A particle in a polyiamond of 27 triangles

·· ·· ·· ·· ▲A ▼B ▲C ▼D ··
·· ▲E ▼F ▲G ▼H ▲I ▼J ▲K ▼L
▲M ▼N ▲O ▼P ▲Q ▼R ▲S ▼T ▲U
▼V ▲W ▼X ·· ▼Y ·· ▼Z ▲a ··

These equilateral triangles of side 1 are joined along their common edges. Bound the lowest eigenvalue λ₁ of the continuum −∇² with hard walls. Which corners limit the accuracy?

Bounds are rounded outwards (lower ones down, upper ones up), and the tabulated levels μ are rounded down. Gaps come from the printed bounds.

The area is 27√3/4, so Faber–Krahn gives λ₁ ≥ 1.554. Along the three lattice directions, chord lengths ℓ are at most (5, 4, 4) in R; (4, 4, 4) in H and I; (5, 4, 3) in P, Q and S. Each chord costs at least π²/ℓ², |∇ψ|² is 2/3 of the three squared derivatives' sum, and no triangle, listed or not, has a smaller Σ1/ℓ² than the first, so λ₁ ≥ (2π²/3)(1/25 + 1/16 + 1/16) ≥ 1.085.

Crouzeix–Raviart functions are linear on each triangle and match only at edge midpoints. Their lowest level μ obeys μu = 16u − 4s, where s sums u over the other edges of an edge's two triangles. By Collatz–Wielandt, the largest s/u for any positive u on the 31 inner edges bounds μ from below:

edge | u | s | s/u ≤
AB | 21 | 46 + 28 = 74 | 3.524
AH | 46 | 21 + 65 + 77 = 163 | 3.544
BC | 28 | 21 + 24 + 54 = 99 | 3.536
CD | 24 | 28 + 54 = 82 | 3.417
CJ | 54 | 28 + 24 + 78 + 60 = 190 | 3.519
EF | 18 | 20 + 42 = 62 | 3.445
EN | 20 | 18 + 18 + 34 = 70 | 3.500
FG | 42 | 18 + 65 + 64 = 147 | 3.500
GH | 65 | 46 + 42 + 64 + 77 = 229 | 3.524
GP | 64 | 42 + 65 + 54 + 65 = 226 | 3.532
HI | 77 | 46 + 65 + 78 + 84 = 273 | 3.546
IJ | 78 | 54 + 77 + 84 + 60 = 275 | 3.526
IR | 84 | 77 + 78 + 73 + 70 = 298 | 3.548
JK | 60 | 54 + 78 + 31 + 49 = 212 | 3.534
KL | 31 | 60 + 49 = 109 | 3.517
KT | 49 | 60 + 31 + 53 + 29 = 173 | 3.531
MN | 18 | 20 + 7 + 34 = 61 | 3.389
MV | 7 | 18 + 5 = 23 | 3.286
NO | 34 | 20 + 18 + 54 + 28 = 120 | 3.530
OP | 54 | 64 + 34 + 28 + 65 = 191 | 3.538
OX | 28 | 34 + 54 + 10 = 98 | 3.500
PQ | 65 | 64 + 54 + 73 + 39 = 230 | 3.539
QR | 73 | 84 + 65 + 39 + 70 = 258 | 3.535
QY | 39 | 65 + 73 = 138 | 3.539
RS | 70 | 84 + 73 + 53 + 38 = 248 | 3.543
ST | 53 | 49 + 70 + 38 + 29 = 186 | 3.510
SZ | 38 | 70 + 53 + 11 = 134 | 3.527
TU | 29 | 49 + 53 = 102 | 3.518
VW | 5 | 7 + 10 = 17 | 3.400
WX | 10 | 28 + 5 = 33 | 3.300
Za | 11 | 38 | 3.455

So μ ≥ 16 − 4×149/42 = 38/21, from IR. Liu's bound 1/λ₁ ≤ 1/μ + (0.1893h)² allows for what such functions miss on triangles of side h. With h = 1 it gives λ₁ ≥ 1.699. From above, take a continuous piecewise linear ψ with these values on the lattice with h = 1/2, where dots lie on the wall:

                     ·   ·   ·   ·   ·
                   ·   7   7   4   ·
         ·   ·   ·  11  15  11   ·   ·   ·
       ·   5   9  15  20  19  12   4   ·
     ·   5  11  15  19  20  16   9   ·
   ·   4   8  10  13  14  13   9   4   ·
 ·   2   5   5   ·   5   ·   5   ·   ·   ·
   ·   2   2   ·   ·   ·   ·   1   ·
     ·   ·   ·       ·       ·   ·   ·

With Σψ² = 4226 and Σψψ′ = 10600 over neighbouring pairs, λ₁ ≤ 32(12678 − 10600)/(12678 + 10600) ≤ 2.857. On finer meshes, the same two methods give:

h | edges | μ | lower | upper | gap/upper | time
1/2 | 143 | 2.2396 | 2.195 | 2.847 | 23% | 8 ms
1/4 | 610 | 2.389 | 2.376 | 2.618 | 9.2% | 20 ms
1/8 | 2516 | 2.4505 | 2.447 | 2.541 | 3.7% | 40 ms
1/16 | 10216 | 2.475 | 2.474 | 2.513 | 1.6% | 0.4 s (also bounding λ₂ to λ₅)

The finest mesh also proves λ₂ ≥ ρ = 4.19. For a normalized trial state u of energy Λ < ρ and a field σ with div σ = −Λu, let η² = ∫|σ − ∇u|². Lehmann–Goerisch gives 1/λ₁ ≤ 1/Λ + ρη²/(Λ²(ρ − Λ)).

degree | triangles | η² | lower | upper Λ | gap/upper | time
2 | 108 | 0.071 | 2.37 | 2.543 | 6.8% | 10 ms
4 | 108 | 0.0183 | 2.460 | 2.505 | 1.8% | 20 ms
2 | 244, graded | 0.00973 | 2.477 | 2.5019 | 1.0% | 10 ms
4 | 380, graded | 8.6×10⁻⁵ | 2.49322 | 2.49344 | 0.0088% | 50 ms

At a corner of angle θ, ψ grows as r to the power 180°/θ. With degree 4 and no grading, the small triangles that touch singular corners hold these shares of η²:

corner shared by | angle | exponent | share
QRSYZ | 300° | 3/5 | 33.8%
OPQXY | 300° | 3/5 | 26.0%
CDJKL | 300° | 3/5 | 22.5%
STUZa | 300° | 3/5 | 9.5%
AFGH | 240° | 3/4 | 6.0%
KLTU | 240° | 3/4 | 1.8%
the other six together | – | – | 0.1%

The rest of the mesh holds 0.3%.